Lehmann's bounds on three ¹Σ⁺ levels of FH⁸⁺ at R = 0.6 bohr

Two electrons move in the continuum around fixed nuclei: F and H are a distance R apart, where R = 0.6. In atomic units Ĥ = h₁ + h₂ + 1/r₁₂, with h = −∇²/2 − 9/r_F − 1/r_H. Energies omit the nuclear repulsion, 9/0.6 = 15. The point group is C∞v, of whose rotations about the z axis only multiples of 45° are used to sort the states. In the sector ¹Σ⁺ (totally symmetric), the levels are E₀ ≤ E₁ ≤ …, with each multiplet counted once. Enclose the lowest few together.

Energy bounds are rounded outwards (lower ones and ρ down, upper ones up), and certified gaps are rounded up. Heights above E₀ and their percentages come from the printed bounds.

The states of h below −4.5 are counted by the eigenvalues above 1 of its Birman–Schwinger kernel. Expanding that in 1300 Sturmians, with a bound on the rest, shows that eigenvalue number 15 is at most 0.855, so there are only 14: 6×σ + 3×π + δ. Gaussian orbitals |i⟩ approximate those, and 5×σ + 3×π + δ more, marked °, allow for correlation. Bounds on their residuals prove h ≥ Σ eᵢ|i⟩⟨i| − 4.5(1 − P), where P projects on all 27. These are the main ones used below, with their radius about the centre of charge, their mean inverse distance from each kind of centre (which shows where they sit) and their e:

orbital | √⟨r²⟩ | ⟨1/r_F⟩ | ⟨1/r_H⟩ | e
1σ | 0.201 | 9.00 | 1.67 | −42.173
2σ | 0.590 | 2.31 | 2.61 | −12.555
3σ | 0.699 | 2.29 | 1.04 | −11.158
4σ | 1.1 | 1.20 | 1.49 | −5.855
5σ | 1.3 | 1.06 | 1.10 | −5.539
6σ | 1.5 | 1.04 | 0.63 | −5.121
7σ° | 1.1 | 1.76 | 1.66 | −1.655

Without repulsion a configuration has its bare energy, the sum of its e. A state with an electron outside P is only known to lie above −42.173 − 4.5 = −46.673, a ceiling on every bound from these orbitals. Bazley's projection restores part of the repulsion: by Cauchy–Schwarz, 1/r₁₂ is at least the operator that is (Q r₁₂ Q)⁻¹ on a set Q of configurations and 0 elsewhere, so that replacement lowers every level.

Alone in Q, a configuration is lifted by 1/⟨r₁₂⟩, which is less than its true ⟨1/r₁₂⟩, while the others stay at their bare energies. The lowest few are:

sector | configuration | bare | ⟨r₁₂⟩ | bare + 1/⟨r₁₂⟩ | ⟨1/r₁₂⟩
¹Σ⁺ | (1σ)² | −42.173 − 42.173 = −84.346 | 0.2431 | −80.23 | 5.63
¹Σ⁺ | 1σ 2σ | −42.173 − 12.555 = −54.728 | 0.5861 | −53.02 | 2.31
¹Σ⁺ | 1σ 3σ | −42.173 − 11.158 = −53.331 | 0.6351 | −51.76 | 2.21
¹Σ⁺ | 1σ 4σ | −42.173 − 5.855 = −48.028 | 1.063 | −47.09 | 1.21
¹Σ⁺ | 1σ 5σ | −42.173 − 5.539 = −47.712 | 1.283 | −46.93 | 1.04
¹Σ⁺ | 1σ 6σ | −42.173 − 5.121 = −47.294 | 1.405 | −46.58 | 1.01
¹Σ⁺ | 1σ 7σ° | −42.173 − 1.655 = −43.828 | 0.9388 | −42.76 | 1.80

That projection supplies a ρ ≤ Eₙ. Take the lowest n Ritz functions ψ of K correlated Gaussians, with upper bounds λ and residuals r = (Ĥ − λ)ψ. If their matrix of (Ĥ − x)(Ĥ − ρ) has k negative eigenvalues, then at least k levels lie between x and ρ, so Eₙ₋ₖ > x. That is Lehmann's bound. Even with half its kinetic energy, h is certified to stay above −84. So with T the electrons' kinetic energy and any s > 0, Ĥ + c ≥ (T + s)/2 for c = 168 + s/2. Dividing the product by Ĥ + c gives a weighted bound, in which (ρ + c)μ takes the place of ‖r‖² when x is near λ, for a certified μ ≥ 2⟨r|(T + s)⁻¹|r⟩. For comparison, "one by one" estimates the gap from applying that to single functions from the top down, each taking as its ρ the better of the result for the level above and Bazley's bound on it.

¹Σ⁺ has 11·12/2 (σ⊗σ) + 6·7/2 (π⊗π) + 2·3/2 (δ⊗δ) = 90 configurations. With Q made from the lowest orbitals:

orbitals | size of Q | E₀ ≥ | E₁ ≥ | E₂ ≥ | E₃ ≥
1 | 1 | −80.233 | −54.728 | −53.331 | −48.028
2 | 3 | −80.180 | −53.331 | −52.994 | −48.028
4 | 4 | −80.170 | −53.331 | −52.988 | −48.028
5 | 7 | −80.092 | −52.987 | −51.687 | −48.028
8 | 13 | −80.087 | −52.957 | −51.679 | −47.712
14 | 28 | −80.052 | −52.906 | −51.609 | −47.067
19 | 56 | −79.881 | −52.767 | −51.455 | −46.940
27 | 90 | −79.265 | −52.615 | −51.305 | −46.916

Take n = 3, ρ = −46.92, s = 50 and c = 193. In brackets is each Ritz value's gap to its weighted lower bound, with both rounded outwards:

K | λ₀ | λ₁ | λ₂ | seconds
12 | −78.732 (1.641) | −51.942 (24.818) | −50.765 (22.121) | 0.3
24 | −78.834 (0.451) | −52.456 (3.767) | −51.187 (3.074) | 0.5
48 | −78.869 (0.030) | −52.532 (0.437) | −51.230 (0.351) | 1.2
96 | −78.8714 (0.0028) | −52.539 (0.048) | −51.235 (0.047) | 3.7
192 | −78.87162 (0.00027) | −52.5402 (0.0055) | −51.2355 (0.0061) | 12
384 | −78.871640 (0.000030) | −52.54031 (0.00076) | −51.23559 (0.00070) | 48

At K = 384, the certified gaps compare with the estimates from the matrix's diagonal alone:

level | ‖r‖²/(ρ − λ) | unweighted gap | μ(ρ + c)/(ρ − λ) | weighted gap | one by one
E₀ | 32.4/31.951640 ≈ 1.0 | 1.1 | 6.17×10⁻⁶·146.08/31.951640 ≈ 2.8×10⁻⁵ | 0.000030 | 3.3×10⁻⁵
E₁ | 32.3/5.62031 ≈ 5.7 | 6.1 | 2.91×10⁻⁵·146.08/5.62031 ≈ 0.00076 | 0.00076 | 0.0032
E₂ | 31.0/4.31559 ≈ 7.2 | 6.9 | 2.06×10⁻⁵·146.08/4.31559 ≈ 0.00070 | 0.00070 | 0.00070

level | leading configurations (uncertified) | best enclosure | height above E₀
E₀ | (1σ)² over 99% | [−78.871670, −78.871640] | —
E₁ | 1σ 2σ 98% | [−52.54107, −52.54031] | [26.330570, 26.331360] (±0.0015%)
E₂ | 1σ 3σ 97% | [−51.23629, −51.23559] | [27.635350, 27.636080] (±0.0013%)